Ground-state positivity for an Ising model with Dzyaloshinskii–Moriya terms on an open chain of three sites

Each site has a spin ½ with Pauli matrices X, Y, Z, and a string is a product of these. Without a trial state, bound ⟨O⟩ from below in every ground state, for
  (a) H = −3Z₁Z₂ − 3Z₂Z₃ + X₁Z₂ − Z₁X₂ + X₂Z₃ − Z₂X₃
    O = −X₁Z₂
  (b) H = −Z₁Z₂ − Z₂Z₃ + 2X₁Z₂ − 2Z₁X₂ + 2X₂Z₃ − 2Z₂X₃
    O = −X₁Z₂
  (c) H = −3Z₁Z₂ − 3Z₂Z₃ + 2X₁Z₂ − 2Z₁X₂ + 2X₂Z₃ − 2Z₂X₃
    O = Z₂X₃

Lower bounds are rounded down. Percentages come from the rounded numbers as printed.

(a) No operator A can lower a ground state's energy E₀, so ⟨A†[H, A]⟩ = ⟨A†(H − E₀)A⟩ ≥ 0. Write Re for the Hermitian part. A commutator with H has mean 0 in any eigenstate. Take
  A₁ = Y₁ − iX₁Z₂
    [H, A₁] = 6iX₁Z₂ − 6Y₁ + 2iZ₁Z₂ + 2iX₁X₂ − 2X₁Y₂Z₃
    Re(A₁†[H, A₁]) = −12 + 12Z₁Z₂ − 2X₁Z₂ + 2Z₁X₂ − 2X₂Z₃
  A₂ = 2X₁Z₂ + 2iY₁Z₂Z₃ − 2X₁X₂ − 3iY₁X₂Z₃
    [H, A₂] = −8iY₁ − 6X₁Z₃ − 14Y₁Y₂ + 8iX₁Y₂Z₃ − 4Z₁Z₃ − 4iY₂ − 4Y₁Y₃ + 4iX₁Y₂X₃
    Re(A₂†[H, A₂]) = −24Z₁Z₂ + 30Z₂Z₃ − 78Z₁X₂ + 80X₂Z₃ − 16X₁Z₂ + 4X₁X₂ + 16Z₂X₃ − 4X₂X₃
  A₃ = 3X₁X₂ − 7Z₁X₂ + 8X₂Z₃ − 2Z₁Z₂ − 3Z₂Z₃ + 3X₂X₃
    [H, A₃] = −4iY₂ − 8iZ₁Y₂Z₃ − 4iZ₁Y₂X₃ − 2iX₁Y₂Z₃ − 2iY₁
    Re(A₃†[H, A₃]) = 48Z₁Z₂ + 32X₁Z₂ + 20X₁X₂ − 18Z₂Z₃ + 38Z₁X₂ + 28X₂Z₃ − 16Z₂X₃ + 8X₂X₃
  i[H, Y₁]/2 = −3X₁Z₂ − Z₁Z₂ − X₁X₂, whose mean is 0
  i[H, X₁Y₂Z₃]/2 = −3X₁X₂ + X₂Z₃ − X₁Z₂, whose mean is 0
Let W = 20Re(A₁†[H, A₁]) + Re(A₂†[H, A₂]) + Re(A₃†[H, A₃]) + 258(i[H, Y₁]/2) − 78(i[H, X₁Y₂Z₃]/2), and compare it with O term by term:
operator | coefficient in W | in 720·O
X₁Z₂ | 20·(−2) − 16 + 32 + 258·(−3) − 78·(−1) = −720 | −720
Z₁Z₂ | 20·12 − 24 + 48 + 258·(−1) = 6 | 0
Z₁X₂ | 20·2 − 78 + 38 = 0 | 0
X₂Z₃ | 20·(−2) + 80 + 28 − 78 = −10 | 0
Z₂Z₃ | 30 − 18 = 12 | 0
X₁X₂ | 4 + 20 + 258·(−1) − 78·(−3) = 0 | 0
Z₂X₃ | 16 − 16 = 0 | 0
X₂X₃ | −4 + 8 = 4 | 0
1 | 20·(−12) = −240 | 0
So 720·O = W + 240 − 6Z₁Z₂ + 10X₂Z₃ − 12Z₂Z₃ − 4X₂X₃. As ⟨W⟩ ≥ 0 and no string's mean exceeds 1 in size, ⟨O⟩ ≥ (240 − 6 − 10 − 12 − 4)/720 = 13/45 ≥ 0.2888.

Numerically (uncertified) the least mean is 0.345, of which the bound proves 84%.

(b) Squares have nonnegative means in any state. Take
  A₁ = 3Z₁ + 2iY₁Z₂
    [H, A₁] = −4X₁ − 12iY₁Z₂ − 8Z₁ + 8Y₁Y₂Z₃
    Re(A₁†[H, A₁]) = −48 + 8Z₁Z₂ − 52X₁Z₂ − 16X₂Z₃
  A₂ = 3 + 2X₁Z₂ − Z₁Z₂ + 2X₂Z₃
    A₂² = 18 + 12X₁Z₂ − 6Z₁Z₂ + 12X₂Z₃
Let W = 9Re(A₁†[H, A₁]) + 12A₂²:
operator | in W | in 324·O
X₁Z₂ | 9·(−52) + 12·12 = −324 | −324
Z₁Z₂ | 9·8 + 12·(−6) = 0 | 0
X₂Z₃ | 9·(−16) + 12·12 = 0 | 0
1 | 9·(−48) + 12·18 = −216 | 0
So 324·O = W + 216. As ⟨W⟩ ≥ 0, ⟨O⟩ ≥ 2/3 ≥ 0.6666.

Numerically the least mean is 0.725, of which the bound proves 92%.

(c) Take
  A₁ = 2Z₃ − iZ₂Y₃
    [H, A₁] = 6X₃ + 4Z₁Y₂Y₃ + 8iZ₂Y₃ − 4Z₃
    Re(A₁†[H, A₁]) = −16 + 6Z₂Z₃ + 4Z₁X₂ + 20Z₂X₃
  A₂ = 2 − 4Z₂X₃ − 3iY₃ + 2iZ₁Y₂X₃
    A₂†A₂ = 33 − 16Z₂X₃ − 24Z₂Z₃ − 16Z₁X₂
Let W = 4Re(A₁†[H, A₁]) + A₂†A₂:
operator | in W | in 64·O
Z₂X₃ | 4·20 − 16 = 64 | 64
Z₂Z₃ | 4·6 − 24 = 0 | 0
Z₁X₂ | 4·4 − 16 = 0 | 0
1 | 4·(−16) + 33 = −31 | 0
So 64·O = W + 31. Thus ⟨O⟩ ≥ 31/64 ≥ 0.4843.

Numerically the least mean is 0.633, of which the bound proves 77%.